Temple's bound with a proved gap for a C₈H₆ hydrocarbon with one square and one pentagon in the Hubbard model

The molecule is C₈H₆, with the SMILES C=C1C=C2C=CC2=C1. Its eight carbons, numbered in that order, have one π orbital each, and the nine bonds are 1–2–…–8, 2–8 and 4–7. The Hamiltonian is H = −t Σ hᵢⱼ + U Σ nᵢ↑nᵢ↓, where hᵢⱼ = Σσ (c†ᵢσ cⱼσ + h.c.) hops along a bond. Here t = 1 and U = 0.5, so energies are in units of t.

With eight π electrons and total spin 0, this finite lattice model has 1,764 multiplets, with energies E₀ ≤ E₁ ≤ …. We bound E₀ from both sides, using only products of the Hamiltonian with vectors.

Bounds are rounded outwards: lower ones (including Temple's ρ) down, and upper ones (the mean energies) up. Differences and percentages come from the printed numbers.

Temple's inequality says that a state with mean energy m and variance σ² gives E₀ ≥ m − σ²/(ρ − m), provided that m < ρ ≤ E₁. It follows from ⟨(H − E₀)(H − ρ)⟩ ≥ 0. A Ritz value for E₁ is an upper bound, so it can't serve as ρ. But the repulsion is positive, so no level Eⱼ falls as U grows, and at U = 0 all are known. The Hückel levels are −2.4142, −1.5321, −0.8019, −0.3473, 0.4142, 0.5550, 1.8794 and 2.2470. Listing their occupations from the lowest up, the free singlets begin:

level | occupations | energy
E₀ | 2222 | −10.1910
E₁ | 22211 | −9.4295
E₂ | 222101 | −9.2887
E₃ | 22121 | −8.9749
E₄ | 221201 | −8.8341
E₅ | 22202 | −8.6680

The free E₁ gives ρ = −9.430, but at U = 0.5 the best trial state has m = −9.2326734, which is above it. So start from E₅ ≥ −8.669 and raise U in steps, with the start and the steps planned from the numerical low spectrum up to the final U. Eⱼ ≥ x means that at most j levels lie below x, so finding i of them in a window under x leaves at most j − i below the window, there and at all larger U. Residuals verify each value to 10⁻⁴ (0.01 s in all, without the planning).

U | known | eigenvalues found below that | conclusion
0.05 | E₅ ≥ −8.669 | −8.7280 | E₄ ≥ −8.729
0.1 | E₄ ≥ −8.729 | −8.7684 | E₃ ≥ −8.769
0.2 | E₃ ≥ −8.769 | −8.8695 | E₂ ≥ −8.870
0.25 | E₂ ≥ −8.870 | −8.8922 | E₁ ≥ −8.893

So ρ = −8.893 is valid at U = 0.5, whereas such a chain from E₃ or E₄ is estimated to end near −9.11 or −9.00. The trial states are Lanczos vectors grown from the free ground singlet, which has Σ⟨nᵢ↑nᵢ↓⟩ = 0.237 + 0.257 + 2×0.261 + 2×0.260 + 2×0.233 = 2.002, and so m ≈ −10.1910 + 0.5×2.002. The tridiagonal matrix begins with −9.19, −4.06, −3.64, −1.98, 0.80 on its diagonal and 0.42, 2.04, 2.76, 3.54 beside it. Lehmann's bound is Temple's for the vector of the same Krylov space that makes it highest. Widths are shares of the 0.0427 that m gains in all.

Lanczos steps | m ≥ E₀ | σ² | ρ − m | Temple | width | Lehmann | width
0 | −9.190 | 0.177 | 0.297 | −9.79 | 1405% | −9.79 | 1405%
1 | −9.2246 | 0.0274 | 0.3316 | −9.308 | 195% | −9.296 | 167%
2 | −9.2304 | 0.00905 | 0.3374 | −9.258 | 65% | −9.250 | 46%
3 | −9.2320 | 0.00352 | 0.3390 | −9.243 | 26% | −9.2386 | 15%
4 | −9.23246 | 0.00104 | 0.33946 | −9.2356 | 7.4% | −9.2345 | 4.8%
6 | −9.232655 | 0.000107 | 0.339655 | −9.23298 | 0.76% | −9.23287 | 0.50%
8 | −9.2326734 | 0.0000125 | 0.3396734 | −9.232711 | 0.088% | −9.232698 | 0.058%

Taking E₀ ≈ −9.2326734, after one step the upper bound is off by 0.0081 and Temple's by 0.075. The inequality allows the admixed states to sit at ρ, 0.340 above E₀, while their typical excitation energy σ²/(m − E₀) is 0.0274/0.0081 ≈ 3.4. The numerical E₁ ≈ −8.373 in place of ρ would narrow Temple's last bracket by a factor of 2.53. Temple's last bound is −9.232711, and Lehmann's best gives −9.232698 ≤ E₀ ≤ −9.2326734. This singlet is nondegenerate, with the next at least 0.3396734 higher.